Barta bounds for the 1sσ level of NaHe¹²⁺ at R = 0.2

An electron in ℝ³ has H = −½Δ − 11/r_A − 2/r_B in atomic units, with A and B fixed 0.2 apart. With ξ = (r_A+r_B)/0.2 and η = (r_B−r_A)/0.2, 1sσ is f(ξ)g(η), where f has no node and g has no node. We enclose its energy E without any integral.

Bounds are rounded outwards (lower ones down, upper ones up). Gaps come from the printed bounds.

The atomic ψ = exp(−11r_A) has Hψ/ψ = −121/2 − 2/r_B, which has no floor. With both cusps, exp(−11r_A − 2r_B) has Hψ/ψ = −125/2 − 22cos θ, where AB subtends θ at the electron, so −169/2 ≤ E ≤ −81/2.

For E = −50p², 2r_Ar_B(H−E) acts on fg as the sum of
X = −(ξ²−1)∂² − 2ξ∂ + p²(ξ²−1) − 2.6ξ and Y = −(1−η²)∂² + 2η∂ + p²(1−η²) − 1.8η.
X's lowest eigenvalue α and Y's lowest β grow with p and cancel at 1sσ, so α + β ≥ 0 at some p proves E ≥ −50p². By Barta's inequality they lie within the ranges of Xf/f and Yg/g for positive trial functions.

From below, take p = 1.205, t = (ξ−1)/(ξ+1) in [0,1), and f = (ξ+1)^(0.08) e^(−1.205ξ). Then Xf/f has the term (2.41×1.08 − 2.6)ξ ≥ 0.0028, and the rest is −0.2728 − 0.0064t, which runs from −0.2728 at t = 0 to −0.2792 at 1. Adding the ξ term's 0.0028, α ≥ −0.277.
Put g = exp(∫v dη) with v = 0.9 + 0.2η. Then Yg/g = 1.4520 − 1.8η − 1.4520η² − (1−η²)(1.01 + 0.36η + 0.04η²) + 2η(0.9 + 0.2η)
= 0.4420 − 0.36η − 0.0820η² + 0.36η³ + 0.04η⁴,
whose turning and end values are 0.4000 at η = −1, 0.5594 at −0.52, 0.2790 at 0.63 and 0.4000 at 1. So β ≥ 0.278, α + β ≥ 0.001, and E ≥ −50(1.205)² ≥ −72.7. Here and below, coefficients are shown rounded, but each step and value uses the exact ones.

From above, take p = 1.1824, and f = (ξ+1)^(0.0994) e^(−1.1824ξ)h(t). Then Xf/f has the term (2.3648×1.0994 − 2.6)ξ ≤ −0.00013888, and the rest is −0.3345 − 0.0099t − [t(1−t)²h″ + (1 − 6.5308t + 0.8012t²)h′]/h. Put h = exp(∫v dt) with v = 0.0016. That makes the rest
−0.3361 + 0.0006t − 0.0013t² − (3×10⁻⁶)t³,
whose turning and end values are −0.3361 at t = 0, −0.3360 at 0.22 and −0.3368 at 1. Adding the ξ term's −0.00013888, α ≤ −0.336.
Put g = exp(∫v dη) with v = 1.0057 + 0.0621η. Then Yg/g = 1.3981 − 1.8η − 1.3981η² − (1−η²)(1.0735 + 0.1249η + 0.0039η²) + 2η(1.0057 + 0.0621η)
= 0.3245 + 0.0865η − 0.2042η² + 0.1249η³ + 0.0039η⁴,
whose turning and end values are −0.0872 at η = −1, 0.3355 at 0.29, 0.3284 at 0.76 and 0.3356 at 1. So β ≤ 0.336, α + β ≤ 0, and E ≤ −50(1.1824)² ≤ −69.90.

At p = 1.205, β's floor 0.278 becomes −1.40 without the coefficient 0.9 and 0.00 without the coefficient 0.2. Without (ξ+1)^(0.08), Xf/f would fall like −0.19ξ and give no bound.

Tuning p and the polynomials in the two exponents, of the listed degrees in t and η, gives these bounds on E. It starts from a fit to the finite-difference results below. The slack is how far the floors lie under α and β at the true p.
degrees | lower | upper | gap/(−E) | slack under α, β | time
0, 0 | −218 | −28 | 270% | 0.008, 2 | 2 ms
0, 1 | −84.6 | −69.0 | 22% | 0.008, 0.3 | 20 ms
1, 2 | −71.8 | −69.9 | 2.7% | 0.0002, 0.05 | 70 ms
1, 3 | −70.59 | −70.24 | 0.50% | 0.0002, 0.008 | 50 ms
2, 4 | −70.377 | −70.336 | 0.058% | 4×10⁻⁶, 0.0007 | 60 ms
3, 6 | −70.3555 | −70.3539 | 0.0023% | <10⁻⁶, 2×10⁻⁵ | 70 ms
4, 8 | −70.354801 | −70.354760 | 5.8×10⁻⁵% | <10⁻⁶, <10⁻⁶ | 90 ms

Finite differences, uncertified, give E ≈ −70.3548 and α = −β ≈ −0.3250. At degree 2, the best Yg/g touches its floor at −1.00 (weight 0.13) and 0.69 (weight 0.87), the weights being the Lagrange multipliers of the search for the highest floor. As a distribution these have ⟨η⟩ = 0.47 and ⟨η²⟩ = 0.54, against the true 0.53 and 0.47.